The saturation field of a Heisenberg magnet on a graph of seven sites and ten bonds

Site i has spin sᵢ and spin vector Sᵢ (ħ = 1). When −BΣᵢ Sᵢᶻ is added, the fully polarized state is a ground state exactly when B ≥ B*. Enclose B* for
  (a) H = S₁·S₂ + S₁·S₃ + 2S₂·S₃ + S₂·S₄ + S₃·S₄ + S₄·S₅ + S₄·S₆ + 2S₅·S₆ + S₅·S₇ + S₆·S₇, with all spins 1/2
  (b) H = 3S₁·S₂ + 3S₁·S₃ + S₂·S₃ + S₂·S₄ + S₃·S₄ + S₄·S₅ + S₄·S₆ + S₅·S₆ + 3S₅·S₇ + 3S₆·S₇, with spin 1 on sites 1 and 7; 2 on sites 2, 3, 4, 5 and 6
  (c) H = 3S₁·S₂ + 3S₁·S₃ + 2S₂·S₃ + S₂·S₄ + S₃·S₄ + S₄·S₅ + S₄·S₆ + 2S₅·S₆ + 3S₅·S₇ + 3S₆·S₇, with all spins 1/2
  (d) H = S₁·S₂ + S₁·S₃ + S₂·S₃ + S₂·S₄ + S₃·S₄ + S₄·S₅ + S₄·S₆ + S₅·S₆ + S₅·S₇ + S₆·S₇, with spin 5/2 on sites 1 and 7; 1/2 on sites 2, 3, 4, 5 and 6

Bounds are rounded outwards (lower ones down, upper ones up). Percentages come from the rounded numbers as printed.

(a) Put nᵢ = sᵢ − Sᵢᶻ ≥ 0 and let J be the couplings. Counted from the polarized state, the energy is Σ Jnᵢnⱼ + Σ (B − Σⱼ Jsⱼ)nᵢ plus the transverse exchange. With |A|² = A†A, that exchange is the cross part of W/2, where
  W = (1/4)|4S₁⁺ + S₂⁺ + S₃⁺|² + (1/4)|S₅⁺ + S₆⁺ + 4S₇⁺|² + (1/28)|7S₂⁺ + 7S₃⁺ + 4S₄⁺|² + (1/28)|4S₄⁺ + 7S₅⁺ + 7S₆⁺|² + (6/7)|S₄⁺|².
The rest of W is Σ κᵢSᵢ⁻Sᵢ⁺, and Sᵢ⁻Sᵢ⁺ = nᵢ(2sᵢ + 1 − nᵢ) ≤ 2sᵢnᵢ. Both W and Σ Jnᵢnⱼ are nonnegative and can be dropped. So no number of flips lowers the energy once B ≥ Σⱼ Jsⱼ + κᵢsᵢ at every site:
site | Σⱼ Jsⱼ | κᵢ | field
1 | 1 | 4 | 3
2 | 2 | 1/4 + 7/4 = 2 | 3
3 | 2 | 1/4 + 7/4 = 2 | 3
4 | 2 | 4/7 + 4/7 + 6/7 = 2 | 3
5 | 2 | 1/4 + 7/4 = 2 | 3
6 | 2 | 1/4 + 7/4 = 2 | 3
7 | 1 | 4 | 3
So B* ≤ 3.

One magnon, made by Σ uᵢSᵢ⁻, lowers the energy if B < Σ Jsᵢsⱼ(uᵢ − uⱼ)²/Σ sᵢuᵢ². With u = (0, 1, −1, 0, 1, −1, 0),
  B* ≥ [2·1² + 2²]/[2·1²] = 3. The bounds meet, so B* = 3.

(b) Now
  W = (1/4)|4S₁⁺ + 3S₂⁺ + 3S₃⁺|² + (1/4)|3S₅⁺ + 3S₆⁺ + 4S₇⁺|² + (1/36)|9S₂⁺ − 5S₃⁺ + 4S₄⁺|² + (14/9)|S₃⁺ + S₄⁺|² + (1/2)|2S₄⁺ + S₅⁺ + S₆⁺|² + (7/4)|S₅⁺ − S₆⁺|².
It is enough that B reach these fields:
site | Σⱼ Jsⱼ | κᵢ | field
1 | 12 | 4 | 16
2 | 7 | 9/4 + 9/4 = 9/2 | 16
3 | 7 | 9/4 + 25/36 + 14/9 = 9/2 | 16
4 | 8 | 4/9 + 14/9 + 2 = 4 | 16
5 | 7 | 9/4 + 1/2 + 7/4 = 9/2 | 16
6 | 7 | 9/4 + 1/2 + 7/4 = 9/2 | 16
7 | 12 | 4 | 16
So B* ≤ 16.

With u = (3, −1, −1, 1, −1, −1, 3),
  B* ≥ [24·4² + 16·2²]/[2·3² + 10·1²] = 16. The bounds meet, so B* = 16.

(c) Now
  W = (1/4)|4S₁⁺ + 3S₂⁺ + 3S₃⁺|² + (1/4)|3S₅⁺ + 3S₆⁺ + 4S₇⁺|² + (1/28)|7S₂⁺ − S₃⁺ + 4S₄⁺|² + (4/21)|3S₃⁺ + 2S₄⁺|² + (1/28)|4S₄⁺ + 7S₅⁺ − S₆⁺|² + (4/21)|2S₄⁺ + 3S₆⁺|² + (10/3)|S₄⁺|².
It is enough that B reach these fields:
site | Σⱼ Jsⱼ | κᵢ | field
1 | 3 | 4 | 5
2 | 3 | 9/4 + 7/4 = 4 | 5
3 | 3 | 9/4 + 1/28 + 12/7 = 4 | 5
4 | 2 | 4/7 + 16/21 + 4/7 + 16/21 + 10/3 = 6 | 5
5 | 3 | 9/4 + 7/4 = 4 | 5
6 | 3 | 9/4 + 1/28 + 12/7 = 4 | 5
7 | 3 | 4 | 5
So B* ≤ 5.

With u = (5, −3, −3, 2, −3, −3, 5),
  B* ≥ [3·8² + 5²]/[5² + 2·3² + (1/2)·2²] = 217/45 ≥ 4.8222.

Hence 4.8222 ≤ B* ≤ 5, a gap of 3.7% of the lower bound. Numerically (uncertified) B* ≈ 4.8229, so the upper bound has over 99% of the slack.

(d) Now
  W = (1/130)|13S₁⁺ + 10S₂⁺ + 10S₃⁺|² + (1/130)|10S₅⁺ + 10S₆⁺ + 13S₇⁺|² + (1/494)|19S₂⁺ + 6S₃⁺ + 26S₄⁺|² + (1/950)|25S₃⁺ + 26S₄⁺|² + (1/494)|26S₄⁺ + 19S₅⁺ + 6S₆⁺|² + (1/950)|26S₄⁺ + 25S₆⁺|² + (17/50)|S₄⁺|².
It is enough that B reach these fields:
site | Σⱼ Jsⱼ | κᵢ | field
1 | 1 | 13/10 | 17/4
2 | 7/2 | 10/13 + 19/26 = 3/2 | 17/4
3 | 7/2 | 10/13 + 18/247 + 25/38 = 3/2 | 17/4
4 | 2 | 26/19 + 338/475 + 26/19 + 338/475 + 17/50 = 9/2 | 17/4
5 | 7/2 | 10/13 + 19/26 = 3/2 | 17/4
6 | 7/2 | 10/13 + 18/247 + 25/38 = 3/2 | 17/4
7 | 1 | 13/10 | 17/4
So B* ≤ 17/4.

With u = (−1, 3, 3, −3, 3, 3, −1),
  B* ≥ [5·4² + 6²]/[5·1² + (5/2)·3²] = 232/55 ≥ 4.2181.

Hence 4.2181 ≤ B* ≤ 4.25, a gap of 0.76% of the lower bound. Numerically B* ≈ 4.2247, so the upper bound has 79% of the slack.